An electron in a layer with a Coulomb-like wall potential, an electric field and a Robin wall: local-energy bounds

In effective atomic units, H = −½ d²/dz² + 1/z − 10z acts in the 1D continuum region 0 < z < 1, with ψ = 0 at z = 0 and ∂ψ/∂z = 0.25ψ at z = 1. The electric force is 10, towards the right wall. Bound E, the lowest level, from both sides.

Bounds, including intermediate ones, are rounded outwards (lower ones down, upper ones up). Gaps and shortfalls come from the printed numbers.

Since 1/z − 10z ≥ −9, and the lowest level without it is at least 0.9705, E ≥ −8.030.

Put z = x and write ψ = f(x). On 0 < x < 1,
  Hf = [−x f″ + (2 − 20x²)f]/(2x).
The boundary conditions are f(0) = 0 and f′(1) = (1/4)f(1). If f > 0 inside, E lies between the extremes of the local energy e = Hf/f (Barta). For e to stay finite, f needs f″(0) = 2f′(0).

For f = a₀ + a₁x + a₂x² + a₃x³ that means a₀ = 0, a₁ − a₂ = 0 and a₀ − 3a₁ − 7a₂ − 11a₃ = 0, so f = 11x + 11x² − 10x³ = x(11 + 11x − 10x²). Then e = (41 − 120x − 110x² + 100x³)/(11 + 11x − 10x²), which is least at x = 1 and greatest at x = 0, so −89/12 ≤ E ≤ 41/11.

Degree 5 allows:
  f = x(5 + 5x + 10x² + 2x³ − 10x⁴) = 5x + 5x² + 10x³ + 2x⁴ − 10x⁵,
  f′ = 5 + 10x + 30x² + 8x³ − 50x⁴,
  f″ = 10 + 60x + 24x² − 200x³,
  2x·Hf = −50x² − 104x³ + 104x⁴ − 220x⁵ − 40x⁶ + 200x⁷,
  e = (−25 − 52x + 52x² − 110x³ − 20x⁴ + 100x⁵)/(5 + 5x + 10x² + 2x³ − 10x⁴).
Expand both polynomials in x^j(1 − x)^(5 − j):
j | numerator | denominator | ratio
0 | −25 | 5 | −5.00
1 | −177 | 30 | −5.90
2 | −406 | 80 | −5.08
3 | −516 | 112 | −4.61
4 | −417 | 69 | −6.04
5 | −55 | 12 | −4.58
The denominators are positive, so f has no other zero and e is a weighted mean of the ratios. Rows 4 and 5, rounded outwards, prove −6.05 ≤ E ≤ −4.58. Subdivision sharpens that to −5.36 ≤ E ≤ −4.58, with e least near x = 0.16.

Degree 9 does better:
  f = x(24 + 24x + 49x² − 11x³ − 3x⁴ − 24x⁵ − 23x⁶ + 21x⁷ − x⁸) = 24x + 24x² + 49x³ − 11x⁴ − 3x⁵ − 24x⁶ − 23x⁷ + 21x⁸ − x⁹,
  f′ = 24 + 48x + 147x² − 44x³ − 15x⁴ − 144x⁵ − 161x⁶ + 168x⁷ − 9x⁸,
  f″ = 48 + 294x − 132x² − 60x³ − 720x⁴ − 966x⁵ + 1176x⁶ − 72x⁷,
  2x·Hf = −246x² − 250x³ − 442x⁴ − 266x⁵ + 1138x⁶ − 1162x⁷ + 594x⁸ + 458x⁹ − 420x¹⁰ + 20x¹¹,
  e = (−123 − 125x − 221x² − 133x³ + 569x⁴ − 581x⁵ + 297x⁶ + 229x⁷ − 210x⁸ + 10x⁹)/(24 + 24x + 49x² − 11x³ − 3x⁴ − 24x⁵ − 23x⁶ + 21x⁷ − x⁸).
Expand both polynomials in x^j(1 − x)^(9 − j):
j | numerator | denominator | ratio
0 | −123 | 24 | −5.1250
1 | −1232 | 240 | −5.1333
2 | −5649 | 1105 | −5.1122
3 | −15512 | 3020 | −5.1364
4 | −27368 | 5328 | −5.1366
5 | −31714 | 6215 | −5.1028
6 | −24064 | 4706 | −5.1135
7 | −11240 | 2178 | −5.1607
8 | −2792 | 546 | −5.1136
9 | −288 | 56 | −5.1429
Rows 7 and 5 prove −5.1607 ≤ E ≤ −5.1028. Subdivision sharpens that to −5.1429 ≤ E ≤ −5.1234, with e least at x = 1.

The next level is Δ ≈ 13.6 higher. Polynomials fitted to flatten e about a numerical solution's energy, checked exactly, give:
degree | lower | upper | gap/Δ | seconds
5 | −5.28 | −4.76 | 0.038 | 0.008
7 | −5.156 | −5.104 | 0.0038 | 0.01
9 | −5.1327 | −5.1298 | 2.1e-4 | 0.02
11 | −5.131240 | −5.131216 | 1.8e-6 | 0.02
14 | −5.131228211 | −5.131228156 | 4.0e-9 | 0.02

At E ≈ −5.13123 the eigenfunction's series begins x + x² + 2.04x³ − 0.471x⁴ + 0.00161x⁵, and f/24 begins x + x² + 2.04x³ − 0.458x⁴ − 0.125x⁵. The printed f of degree 9 has ⟨z⟩ ≈ 0.7880, against 0.7880 for the eigenfunction (both uncertified). Its bounds are 0.0014 Δ apart, while its mean energy is only 7.3e-8 Δ above E (from unrounded values). The comparison bound falls short of the best upper bound by 0.21 Δ (potential's minimum).

The lowest level of H + gz is concave in g, with slope ⟨z⟩. Local-energy bounds put it above −5.052443 at g = 0.1, above −5.210051 at g = −0.1 and below −5.131228 at g = 0. The two chords give 0.78785 ≤ ⟨z⟩ ≤ 0.78823.